An electron and a repulsive charge in a hard sphere with an electric field and a magnetic field

In atomic units and without spin, H = ½(p + A)² + 1/r + 3z, with A = (−y, x, 0), in the continuum ball r < 2, with ψ = 0 at its wall. Enclose E, the lowest level with L_z = 0. Levels are counted within that sector.

Bounds are rounded outwards (lower ones and floors down, upper ones up). Gaps come from the printed numbers.

Split off U = 3z + 0.5(x² + y²), which is at least −6 in the ball. The rest, including L_z, separates, and local energies bound its first levels:
level | orbital | at least | with U = −6
1 | 1s | 2.363 | −3.637
2 | 2p | 3.430 | −2.570
3 | 3d | 4.961 | −1.039
4 | 2s | 6.433 | 0.433
5 | 4f | 6.858 | 0.858
6 | 3p | 8.619 | 2.619
7 | 5g | 9.087 | 3.087
8 | 4d | 11.351 | 5.351

Try f = (2 − r)Y(0, 0), where Y(ℓ, m) are normalized spherical harmonics with Condon–Shortley signs.
  zY(0, 0) = r[(√3/3)Y(1, 0)], and ⟨r⟩ = 1.
  (x² + y²)Y(0, 0) = r²[(2/3)Y(0, 0) − (2√5/15)Y(2, 0)], and ⟨r²⟩ = 8/7.
With ⟨½p²⟩ = 5/4 and ⟨1/r⟩ = 5/4, E ≤ 1.25 + 1.25 + 8/21 ≤ 2.881, and the variance is 5.174. Temple's bound E ≥ ⟨H⟩ − variance/(ρ − ⟨H⟩) needs a floor ρ under level 2 but above ⟨H⟩, and −2.570 is too low.

To raise it, replace U by sU − 6(1 − s), so that every level rises with s. A floor ρ for one level then stays valid at larger s. There, each negative root of (H − ρ)v = μ(H − ρ)²v in a basis gives a floor ρ + 1/μ for one of the levels below (Lehmann). With 105 polynomials, and each s chosen beforehand from their Ritz values:
s | floor used | new floors, from level 1 | seconds, given the matrices
0.3 | 5.351 for level 8 | −2.012, −0.617, 0.897, 2.264, 2.807, 4.522, 5.049 | 0.004
0.35 | 5.049 for level 7 | −1.788, −0.293, 1.222, 2.551, 3.133, 4.842 | 0.004
0.6 | 4.842 for level 6 | −0.784, 1.247, 2.842, 3.921, 4.761 | 0.004
0.7 | 4.761 for level 5 | −0.420, 1.816, 3.483, 4.447 | 0.003
0.8 | 4.447 for level 4 | −0.072, 2.359, 4.111 | 0.003
1 | 4.111 for level 3 | 0.586, 3.374 | 0.003
With ρ = 3.374 as the floor for level 2, the single function f gives E ≥ 2.8810 − 5.174/0.493 ≥ −8. Four orthogonal functions, each normalized, do better:
function | row of H | row of H² | coefficient
(2 − r)Y(0, 0) | 2.881, −0.409, 1.852, −0.206 | 13.474, −5.369, 11.766, 1.921 | 10
(2 − r)(r − 1)Y(0, 0) | −0.409, 7.444, 1.225, −0.218 | −5.369, 82.712, 13.248, 0.881 | 2
r(2 − r)Y(1, 0) | 1.852, 1.225, 3.833, 2.000 | 11.766, 13.248, 25.694, 18.582 | −7
r²(2 − r)Y(2, 0) | −0.206, −0.218, 2.000, 5.735 | 1.921, 0.881, 18.582, 50.964 | 2
That mixture has ⟨H⟩ ≈ 152.709/157 ≈ 0.973, ⟨H²⟩ ≈ 471.758/157 ≈ 3.005 and variance 2.06, so 0.11 ≤ E ≤ 0.98.

Lehmann's lower bound is Temple's for the best mixture. Here it and Ritz's upper bound use polynomials in r, x, y and z that vanish at the wall, and Δ ≈ 2.79 is the distance to level 2.
degree | functions | Lehmann from 3.374 | Ritz | gap/Δ | seconds, given the matrices
1 | 1 | −8 | 3 | 3.9 | 0.003
2 | 3 | −0.1 | 1.3 | 0.50 | 0.003
3 | 6 | 0.43 | 0.79 | 0.13 | 0.003
4 | 10 | 0.571 | 0.630 | 0.021 | 0.003
5 | 15 | 0.5841 | 0.5927 | 0.0031 | 0.004
7 | 28 | 0.58645 | 0.58657 | 4.3e-5 | 0.003
9 | 45 | 0.5864971 | 0.5865001 | 1.1e-6 | 0.004
11 | 66 | 0.586499816 | 0.586499836 | 7.2e-9 | 0.005
The first floor, −2.570, is below E itself.

The best function has ⟨z⟩ ≈ −1.02 (f has 0) and ⟨x² + y²⟩ ≈ 0.505 (f has 0.762), and its largest weights are 0.4363 on Y(1, 0), 0.3935 on Y(0, 0), 0.1427 on Y(2, 0), 0.0246 on Y(3, 0) and 0.0027 on Y(4, 0) (uncertified).

Scaling the applied fields:
factor | steps in s | level 2's floor before | after | lower | upper
0.1 | 1 | 2.830 | 3.442 | 2.33206 | 2.33207
0.3 | 2 | 1.630 | 3.506 | 2.10907 | 2.10908
0.7 | 4 | −0.770 | 3.527 | 1.31913 | 1.31914
1 | 6 | −2.570 | 3.374 | 0.58649 | 0.58650
1.3 | 8 | −4.370 | 3.111 | −0.21265 | −0.21264